Cutting planes from counting electrons and coupling spins: 8 electrons in 7 orbitals of molecular silicon dioxide with its Si–O3 bond stretched to 3.30 Å

Molecular silicon dioxide (O₂Si, SMILES O=[Si]=O, with its heavy atoms numbered from the left), with its Si–O3 bond stretched from 1.49 to 3.30 Å. It lies along z. Bond lengths in Å: O1–Si 1.49. We keep 8 electrons in 7 localized RHF/cc-pVDZ orbitals, and freeze the other 22. Filled in the mean field: 1 = s(Si), 2 = px(O3), 3 = πx(O1–Si), 4 = πy(O1–Si). Empty: 5 = pz(O3), 6 = πx*(O1–Si), 7 = πy*(O1–Si).

H = Σ h_pq E_pq + ½ Σ (pq|rs)(E_pq E_rs − δ_qr E_ps), where E_pq = a_p†a_q + b_p†b_q, and a and b annihilate up and down electrons. Our bounds are for this finite model, defined by these rounded integrals, with h_pq = h_qp, (pq|rs) = (qp|rs) = (rs|pq) and all others zero. All energies are in millihartree.
h11 = −2348, h22 = −2220, h33 = −2933, h44 = −2933, h55 = −2244, h66 = −2211, h77 = −2210, h23 = 3, h26 = −2, h36 = −293, h47 = −293
(11|11) = 442, (11|22) = 188, (11|33) = 261, (11|44) = 261, (11|55) = 199, (11|66) = 351, (11|77) = 351, (22|22) = 801, (22|33) = 115, (22|44) = 115, (22|55) = 720, (22|66) = 148, (22|77) = 148, (33|33) = 615, (33|44) = 560, (33|55) = 119, (33|66) = 380, (33|77) = 357, (44|44) = 615, (44|55) = 119, (44|66) = 357, (44|77) = 380, (55|55) = 799, (55|66) = 154, (55|77) = 154, (66|66) = 373, (66|77) = 338, (77|77) = 373
(13|13) = 9, (14|14) = 9, (15|15) = 7, (16|16) = 64, (17|17) = 64, (25|25) = 40, (34|34) = 28, (36|36) = 92, (37|37) = 9, (46|46) = 9, (47|47) = 92, (56|56) = 1, (57|57) = 1, (67|67) = 18
(11|15) = −25, (11|26) = −2, (11|36) = −42, (11|47) = −42, (22|15) = 42, (22|26) = 12, (22|36) = −13, (22|47) = −13, (33|15) = −14, (33|23) = −2, (33|26) = −2, (33|36) = 142, (33|47) = 124, (44|15) = −14, (44|23) = −1, (44|26) = −2, (44|36) = 124, (44|47) = 142, (55|15) = 48, (55|26) = 11, (55|36) = −14, (55|47) = −14, (66|15) = −21, (66|26) = −2, (66|36) = 11, (66|47) = 16, (77|15) = −21, (77|26) = −2, (77|36) = 16, (77|47) = 11
(12|16) = −1, (12|25) = 3, (13|16) = −22, (13|35) = −1, (13|56) = 2, (14|17) = −22, (14|45) = −1, (14|57) = 2, (15|26) = 1, (15|36) = 3, (15|47) = 3, (16|25) = −1, (16|35) = 2, (16|56) = −7, (17|45) = 2, (17|57) = −7, (23|36) = −1, (23|47) = −1, (25|56) = 1, (34|37) = 9, (34|46) = 9, (34|67) = 12, (36|47) = 75, (37|46) = 9, (37|67) = −3, (46|67) = −3

How far can a lower bound on the energy E of the lowest singlet be raised by linear inequalities that can be derived by hand, with no new matrix conditions? The variational 2-RDM (two-electron reduced density matrix) lower bound, or bootstrap, is a semidefinite program. Its unknowns are the one- and two-body moments (expectation values), and it minimizes ⟨H⟩ under conditions that the true state meets. The moments that it finds, the minimizer, need not be those of any state. They can be taken real, and averaged over spin rotations and the changes of orbitals' signs that leave H unchanged. We start with the sum rules ⟨N⟩ = 8, ⟨E_pq N⟩ = 8⟨E_pq⟩ and ⟨S²⟩ = 0, and with ⟨O†O⟩ ≥ 0 for every O that removes two electrons (the P condition), adds two (Q) or moves one (G). At each step we try several further conditions, and keep the cheapest that gains at least half as much as the best.

For orbital 1, say, α1 = a1†a1, β1 = b1†b1, α1′ = 1 − α1, n1 = E11, m1 = 2 − n1, q1 = n1 − 1, S1 is its spin, and z1 and s1 project on zero and single occupation. A configuration lists the number of electrons in each orbital. The upper bound comes from a trial state, here the lowest singlet eigenvector, at −12574.334. Its main configurations, with their weights rounded down, are 2222000 53.6%, 2022200 39.6%, 2211011 1.3%, 2011211 0.98%, 2202020 0.61%, 2220002 0.61%. Numbers are computed in floating point unless they are called proved. Proved bounds are rounded outwards. Unproved energies and gains can be off by 1 in their last digit, as we round them so that they add up. Working uses the printed numbers, an expectation value given without working uses the unrounded moments, and a 0 may be a small number rounded.

Step 1. P, Q and G give −12588.354, which leaves a gap of 14.020. We show a few of the moments, rounded, in units of 10⁻³. We mostly pick ones that differ a lot from the trial state's, or that a test below depends on.
moment | meaning | trial state | minimizer
s2 | px(O3) singly occupied | 0 | 278
s5 | pz(O3) singly occupied | 0 | 266
z1 | s(Si) empty | 14 | 35
S1·S2 | spin correlation of s(Si) and px(O3) | 0 | −51
S1·S5 | spin correlation of s(Si) and pz(O3) | 0 | −44
S1·S6 | spin correlation of s(Si) and πx*(O1–Si) | 0 | 17
E71² | a pair from s(Si) to πy*(O1–Si) | −158 | −251
Against the trial state, the minimizer changes the terms of H that move no electrons by −5.25. Among the others, it saves most on moving a pair from s(Si) to πy*(O1–Si) (−5.96), then a pair from s(Si) to πx*(O1–Si) (−5.77), then an electron from s(Si) to pz(O3) (−3.66).

To find the numbered tests, we scan thousands of simple inequalities at the minimizer, and pick a few that it breaks, favouring short ones with a large estimated gain. For contrast, we sometimes add one that it meets.

(1) The spin of s(Si) can't pair fully with px(O3) and pz(O3) at once. They have spin j ≤ 1, and its product with a spin ½ is at least −(j + 1)/2. So S1·(S2 + S5) ≥ −s1.
⟨s1 + S1·S2 + S1·S5⟩ = 38 + (−51) + (−44) = −57, which is impossible. The trial state gives 0.2.

(2) X = q2 + q5, the electrons in px(O3) and pz(O3) less 2, takes integer values, so X² ≥ X.
⟨X⟩ = ⟨q2 + q5⟩ = 168 + (−81) = 87
⟨X²⟩ = ⟨2 − s2 − s5 + 2 q2q5⟩ = 2000 − 278 − 266 + 2(−721) = 14
⟨½X(X − 1)⟩ = ½(14) − ½(87) = −36.5, which is impossible. The trial state gives 0.2.

(3) The spin of πx*(O1–Si) can couple to s(Si) only while that holds one electron, and S1·S6 is −¾ in a singlet and ¼ in a triplet. So S1·S6 ≤ ¼ s1.
⟨¼ s1 − S1·S6⟩ = ¼(38) − 17 = −7.5, which is impossible. The trial state gives 0.1.

A triangle inequality says that the probabilities of an occupation pattern on three spin orbitals and of its opposite have a nonnegative sum.
A condition's cost is its number of Lagrange multipliers: one for an equation or inequality, and r(r + 1)/2 for each spin block with r rows, which makes 3724 for P, Q and G. Its gain is the rise in the bound when we add it and solve again.
condition | cost | gain
(1) alone | 1 | 2.270
(2) alone | 1 | 4.275
(3) alone | 1 | 0.427
(2) for every choice of orbitals | 21 | 4.719
(3) for every choice of orbitals | 42 | 2.307
(1) for every choice of orbitals | 105 | 2.651
all triangle inequalities | 728 | 3.605
We keep (2) alone, and the gap falls to 9.745.

Step 2. The unit is now 10⁻⁴.
moment | meaning | trial state | minimizer
s2 | px(O3) singly occupied | 1 | 2593
s5 | pz(O3) singly occupied | 4 | 2226
z1 | s(Si) empty | 137 | 327
S1·S7 | spin correlation of s(Si) and πy*(O1–Si) | 0 | 126
E71² | a pair from s(Si) to πy*(O1–Si) | −1576 | −2421

(4) The spin of πy*(O1–Si) can couple to s(Si) only while that holds one electron. So S1·S7 ≤ ¼ s1.
⟨¼ s1 − S1·S7⟩ = ¼(208) − 126 = −74, which is impossible. The trial state gives 1.1.

(5) W = 3 S1·S2 + 2 S1·S5 vanishes unless s(Si) has an unpaired electron. If only orbital 2 has one too, W ≥ −9/4, and if only 5 has, W ≥ −3/2. If both have, W is 5/4 in the quartet and −5/4 ± ½√7 in the doublets. So, rounding down, W ≥ −(21/8) s1.
⟨(21/8) s1 + 3 S1·S2 + 2 S1·S5⟩ = (21/8)(208) + 3(−325) + 2(−289) = −1007, which is impossible. The trial state gives 5.8.

(6) The spin of s(Si) can't pair fully with px(O3), πx(O1–Si) and pz(O3) at once. They have spin j ≤ 3/2. So S1·(S2 + S3 + S5) ≥ −(5/4) s1.
⟨(5/4) s1 + S1·S2 + S1·S3 + S1·S5⟩ = (5/4)(208) + (−325) + 105 + (−289) = −249, which is impossible. The trial state gives 2.4.

condition | cost | gain
(4) alone | 1 | 0.606
(5) alone | 1 | 1.317
(6) alone | 1 | 1.266
(4), (5) and (6) | 3 | 1.545
(4) for every choice of orbitals | 42 | 1.656
(1) for every choice of orbitals | 105 | 1.743
(5) for every choice of orbitals | 210 | 1.698
all triangle inequalities | 728 | 1.646
We keep (5) alone, and the gap falls to 8.428.

Step 3.
moment | meaning | trial state | minimizer
s2 | px(O3) singly occupied | 1 | 4892
m1m3 | holes in s(Si) times holes in πx(O1–Si) | 16 | 524
S1·S5 | spin correlation of s(Si) and pz(O3) | −3 | −294
S2·S5 | spin correlation of px(O3) and pz(O3) | 0 | −3011
E71² | a pair from s(Si) to πy*(O1–Si) | −1576 | −2361

(7) X = α1′ + α2 + β2 + β5 − β1′ − 1 takes integer values, so X(X − 1) ≥ 0.
⟨½X(X − 1)⟩ = ⟨1 − α1′ + 2 β1′ − α2 − β2 − β5 − α1′β1′ + α1′α2 − β1′α2 + α1′β2 − β1′β2 + α1′β5 − β1′β5 + α2β2 + α2β5 + β2β5⟩ = 10000 − 340 + 2(340) − 5436 − 5436 − 4608 − 300 + 116 − 201 + 201 − 116 + 143 − 340 + 2990 + 2237 + 229 = −181, which is impossible. The trial state gives 2.4.

(8) W = 2 S1·S5 + S1·S3 vanishes unless s(Si) has an unpaired electron. If only orbital 5 has one too, W ≥ −3/2, and if only 3 has, W ≥ −¾. If both have, W is ¾ in the quartet and −¾ ± ½√3 in the doublets. So, rounding down, W ≥ −(13/8) s1.
⟨(13/8) s1 + 2 S1·S5 + S1·S3⟩ = (13/8)(79) + 2(−294) + (−11) ≈ −471, which is impossible. The trial state gives 1.3.

(9) An orbital that is empty or doubly occupied acts as a spin ½ (Anderson's pseudospin), which adding a pair flips. W = ¼[(n1 − 1)(n3 − 1) + (E13² + E31²)] is a product of the pseudospins of s(Si) and πx(O1–Si). It is ¼ or −¾ if neither is singly occupied, and otherwise 0. So W ≤ ¼(1 − s3).
⟨¼(1 − s3) − W⟩ = ⟨¼ m1 + ½ z3 − ¼ m1m3 − ½ E31²⟩ = ¼(680) + ½(153) − ¼(524) − ½(283) = −26, which is impossible. The trial state gives 46. Mixing in 26/72 ≈ 36% of the trial state would repair it, so alone it can close at most that much of the gap.

condition | cost | gain
(7) alone | 1 | 0.190
(8) alone | 1 | 0.327
(9) alone | 1 | 0.024
(9) for every choice of orbitals | 42 | 0.073
(4) for every choice of orbitals | 42 | 0.505
(1) for every choice of orbitals | 105 | 0.426
(7) for every choice of orbitals | 210 | 0.196
(8) for every choice of orbitals | 210 | 0.371
We keep (8) alone, and the gap falls to 8.101.

Step 4.
moment | meaning | trial state | minimizer
s2 | px(O3) singly occupied | 1 | 1524
s5 | pz(O3) singly occupied | 4 | 1264
z1 | s(Si) empty | 137 | 279
m1m4 | holes in s(Si) times holes in πy(O1–Si) | 16 | 509
E71² | a pair from s(Si) to πy*(O1–Si) | −1576 | −2305
Against the trial state, the minimizer changes the terms of H that move no electrons by +0.88. Among the others, it saves most on moving a pair from s(Si) to πy*(O1–Si) (−4.67), then a pair from s(Si) to πx*(O1–Si) (−4.40), then an electron from s(Si) to pz(O3) (−2.97).

(10) X = α2 + β2 + α5 + β5 − α1′ − 1 takes integer values, so X(X − 1) ≥ 0.
⟨½X(X − 1)⟩ = ⟨1 + 2 α1′ − α2 − β2 − α5 − β5 − α1′α2 − α1′β2 − α1′α5 − α1′β5 + α2β2 + α2α5 + β2α5 + α2β5 + β2β5 + α5β5⟩ = 10000 + 2(309) − 5694 − 5694 − 4339 − 4339 − 84 − 69 − 300 − 270 + 4932 + 157 + 590 + 590 + 157 + 3707 = −38, which is impossible. The trial state gives 2.4.

(11) W = S1·S4 − 3 S1·S6 vanishes unless s(Si) has an unpaired electron. If only orbital 4 has one too, W ≥ −¾, and if only 6 has, W ≥ −¾. If both have, W is −½ in the quartet and ½ ± ½√13 in the doublets. So, rounding down, W ≥ −(11/8) s1.
⟨(11/8) s1 + S1·S4 − 3 S1·S6⟩ = (11/8)(60) + (−57) − 3(45) = −109.5, which is impossible. The trial state gives 5.8.

(12) Let T = S1 + S2 + S6, the spin of s(Si), px(O3) and πx*(O1–Si), and X = s2 − s1 − s6. If just 2 is singly occupied, X = 1 and a spin is left over, so T² ≥ ¾. Otherwise X ≤ 0. So T² ≥ ¾X.
⟨T² − ¾X⟩ = ⟨(3/2) s1 + (3/2) s6 + 2 S1·S2 + 2 S1·S6 + 2 S2·S6⟩ = (3/2)(60) + (3/2)(310) + 2(−22) + 2(45) + 2(−215) = 171, so it holds. The trial state gives 428.

(13) W = ¼[(n1 − 1)(n4 − 1) + (E14² + E41²)] is a product of the pseudospins of s(Si) and πy(O1–Si). It is ¼ or −¾ if neither is singly occupied, and otherwise 0. So W ≤ ¼(1 − s4).
⟨¼(1 − s4) − W⟩ = ⟨¼ m1 + ½ z4 − ¼ m1m4 − ½ E41²⟩ = ¼(619) + ½(151) − ¼(509) − ½(279) = −36.5, which is impossible. The trial state gives 46. So alone it can close at most 36.5/82.5 ≈ 44% of the gap.

condition | cost | gain
(10) alone | 1 | 0.202
(11) alone | 1 | 0.109
(13) alone | 1 | 0.052
(13) for every choice of orbitals | 42 | 0.148
(4) for every choice of orbitals | 42 | 0.322
(10) for every choice of orbitals | 105 | 0.202
(12) for every choice of orbitals | 105 | 0.000
(1) for every choice of orbitals | 105 | 0.099
(11) for every choice of orbitals | 210 | 0.362
all triangle inequalities | 728 | 0.181
We keep (10) alone, and the gap falls to 7.899.

Step 5.
moment | meaning | trial state | minimizer
s2 | px(O3) singly occupied | 1 | 1713
s5 | pz(O3) singly occupied | 4 | 1449
z1 | s(Si) empty | 137 | 274
m3n6 | holes in πx(O1–Si) times electrons in πx*(O1–Si) | 777 | 1171
E71² | a pair from s(Si) to πy*(O1–Si) | −1576 | −2290

(14) The spin of s(Si) can't pair fully with px(O3), πy(O1–Si) and pz(O3) at once. They have spin j ≤ 3/2. So S1·(S2 + S4 + S5) ≥ −(5/4) s1.
⟨(5/4) s1 + S1·S2 + S1·S4 + S1·S5⟩ = (5/4)(75) + (−24) + (−65) + (−64) ≈ −59, which is impossible. The trial state gives 2.4.

(15) W = S1·S5 − 2 S1·S6 vanishes unless s(Si) has an unpaired electron. If only orbital 5 has one too, W ≥ −¾, and if only 6 has, W ≥ −½. If both have, W is −¼ in the quartet and ¼ ± ½√7 in the doublets. So, rounding down, W ≥ −(9/8) s1.
⟨(9/8) s1 + S1·S5 − 2 S1·S6⟩ = (9/8)(75) + (−64) − 2(48) ≈ −76, which is impossible. The trial state gives 2.1.

(16) X = α2 + α6 − α3′ takes integer values, so X(X − 1) ≥ 0.
⟨½X(X − 1)⟩ = ⟨α3′ − α2α3′ + α2α6 − α3′α6⟩ = 338 − 275 + 194 − 331 = −74, which is impossible. The trial state gives 41. So alone it can close at most 74/115 ≈ 64% of the gap.

condition | cost | gain
(14) alone | 1 | 0.115
(15) alone | 1 | 0.133
(16) alone | 1 | 0.018
(14), (15) and (16) | 3 | 0.158
(16) for every choice of orbitals | 35 | 0.236
(4) for every choice of orbitals | 42 | 0.248
(15) for every choice of orbitals | 210 | 0.304
(11) for every choice of orbitals | 210 | 0.323
We keep (16) for every choice of orbitals, and the gap falls to 7.663.

Erdahl's T1 condition is ⟨O†O + OO†⟩ ≥ 0 for any sum O of products of three annihilators. The three-body terms cancel. T2 is like T1, but for products of a creator followed by two annihilators. T2′ extends T2 by letting each of its two squares add its own single annihilators, on any of the same orbitals, to O.
These five additions cost 39, and close 45% of the gap. Leaving out each addition in turn would lose 3.375, 1.345, 0.301, 0.325 and 0.236. For comparison, P, Q and G would leave 3.351 with all of T1 at a cost of 6958, or 0.885 with all of T2′ at a cost of 74781. On top of all of T2′, our inequalities would still gain 0.402, so it doesn't imply them all.

For the conditions that we kept, the Lagrange multipliers write H as a constant plus terms with nonnegative expectation values (a sum-of-squares certificate, too long to print). Rounding them and the trial state, checking in exact arithmetic and rounding the result outwards proves −12581.997 ≤ E ≤ −12574.333.
Evaluating the certificate in the trial state shows where the remaining gap is, rounded so as to add up: 0.587 in P, 2.857 in Q, 3.684 in G, 0.068 in (2), 0.016 in (5), 0.002 in (8), 0.028 in (10) and 0.421 in (16) for every choice of orbitals.